The transverse-field Ising model on a polyhedron of 14 triangles and 2 quadrilaterals, at Γ = 1

With Pauli matrices on 11 sites, H = C − Γ Σ Xᵢ and C = Σ J ZᵢZⱼ over 25 bonds:
J = 2 on 1–5, 5–6
J = 1 on 1–9, 2–9, 3–8, 3–9, 4–8, 6–8, 7–8, 8–9, 8–10, 9–10, 9–11
J = −1 on 1–2, 1–11, 2–3, 2–5, 3–4, 4–5, 4–6, 5–7, 5–11, 6–7, 7–10, 10–11
Bound the lowest energy E₀.

Bounds are rounded outwards (lower ones down, upper ones up), and the values g(b) are rounded down before they are summed. Errors come from the printed bounds.

C is least, −17, in 4 configurations, such as {8,9} down, which frustrates 1–5, 5–6, 8–9. So −17 − 11×1 = −28 ≤ E₀ ≤ −17. Give each site half of its bonds' energy, of size at most ½Σ|J|. Xᵢ anticommutes with that, so E₀ ≥ −6×√(1² + 2²) − 2×√(1² + 2.5²) − 2×√(1² + 3²) − √(1² + 4²) ≥ −29.250. That ignores frustration. Sharing out only 0.3C, and bounding the rest by C's minimum, E₀ ≥ −0.7×17 − 6×√(1² + 0.6²) − 2×√(1² + 0.75²) − 2×√(1² + 0.9²) − √(1² + 1.2²) ≥ −25.650.

No off-diagonal element is positive, so E₀ ≥ min Hψ/ψ over configurations, for any ψ > 0 (Barta). Take ψ = r^(C/2) with r = 0.746. If flipping site i raises C by 2bᵢ, then Hψ/ψ = Σ g(bᵢ) with g(b) = −b/2 − 0.746ᵇ, which is at least −4.096 at b = 8, −3.173 at 6, −2.732 at 5, −2.31 at 4, −1.916 at 3, −1.557 at 2, −1.246 at 1, −1 at 0, −0.841 at −1, −0.797 at −2, −0.909 at −3, −1.229 at −4, −1.829 at −5, −2.802 at −6, −6.426 at −8. The worst configuration at each value of C:
C | configurations | down spins of the worst | Hψ/ψ
−17 | 4 | {8,9} | 8g(4) + 2g(1) + g(0) ≥ −21.972
−15 | 4 | {1,8,9} | 6g(4) + 3g(2) + g(1) + g(−1) ≥ −20.618
−13 | 10 | {1,6,8,9} | g(8) + 2g(4) + 6g(2) + 2g(−1) ≥ −19.74
−11 | 44 | {1,8} | g(6) + 3g(4) + 2g(2) + 2g(1) + 2g(0) + g(−2) ≥ −18.506
−9 | 116 | {2,8,9} | 5g(4) + 2g(2) + g(1) + g(−1) + g(−2) + g(−4) ≥ −18.777
−7 | 96 | {1,5,8,9} | g(5) + 3g(4) + 3g(2) + 2g(0) + g(−4) + g(−5) ≥ −19.391
−5 | 228 | {2,8} | g(6) + 2g(4) + 2g(2) + g(1) + g(0) + 3g(−2) + g(−3) ≥ −16.453
−3 | 248 | {1,5,8} | g(6) + g(5) + 4g(2) + 3g(−2) + g(−3) + g(−4) ≥ −16.662
−1 | 240 | {4,7,8,9} | 3g(4) + 2g(2) + g(1) + g(0) + g(−3) + 3g(−4) ≥ −16.886
1 | 356 | {1,3,5,8,9} | g(5) + g(4) + 2g(2) + 3g(0) + g(−2) + 2g(−4) + g(−5) ≥ −16.24
3 | 204 | {1,5,6,8,9} | 2g(4) + 2g(2) + 4g(0) + 2g(−5) + g(−8) ≥ −21.818
5 | 220 | {1,3,5,8,10} | g(5) + 2g(2) + 2g(0) + 2g(−2) + g(−3) + 3g(−4) ≥ −14.036
7 | 132 | {1,5,6,8} | g(4) + 2g(2) + 2g(0) + 3g(−2) + g(−3) + g(−5) + g(−8) ≥ −18.979
9 | 56 | {1,5} | g(3) + 4g(0) + 2g(−2) + g(−3) + 2g(−4) + g(−6) ≥ −13.679
11 | 68 | {1,3,5,6,8,9} | g(4) + 4g(0) + 2g(−2) + g(−4) + 2g(−5) + g(−8) ≥ −19.217
15 | 20 | {1,3,5,6,8,10} | g(2) + g(0) + 4g(−2) + g(−3) + 2g(−4) + g(−5) + g(−8) ≥ −17.367
19 | 2 | {1,3,5,6,8,9,10} | 6g(−2) + 2g(−4) + 2g(−5) + g(−8) ≥ −17.324
So Barta's bound is E₀ ≥ −21.972.

The eigenvector certifies −19.73150 ≤ E₀ ≤ −19.73149. It has mean X ≈ 0.40, and weight ≈ 0.69 on the 4 minima of C. Optimized Barta and Rayleigh bounds, with sizes counted after symmetry, and errors from that upper end relative to the 2.73149 that it gains below −17:
  log ψ ∝ C (1 parameter): −21.957 (81%) and −19.033 (26%)
  a weight per bond (8 parameters, 0.1 s): −20.354 (23%) and −19.453 (10%)
  + ZᵢZⱼ at distance 2 (20 parameters): −19.914 (6.7%) and −19.667 (2.4%)
  + any function of each bᵢ (37 parameters, 0.4 s): −19.768 (1.3%) and −19.720 (0.42%)
Minimizing ⟨H⟩ subject only to ⟨O†O⟩ ≥ 0 needs no enumeration. It gives −20.666 (34%; 65 moments) with O spanned by 1 and single Paulis, −20.346 (22%; 180 moments) with bond ZZ too and −19.747 (0.57%; 1412 moments, 3 s) with all bond strings.

The two simple lower bounds at other fields, each retuned, with wC shared out among the sites and the rest bounded by C's minimum:
Γ | w | anticommutation ≥ | r | Barta ≥ | E₀ ≤
0.25 | 0.1 | −19.19 | 0.61 | −17.84 | −17.36
3 | 0.95 | −42.93 | 0.866 | −38.70 | −35.62
10 | 1 | −113.46 | 0.9524 | −111.90 | −110.77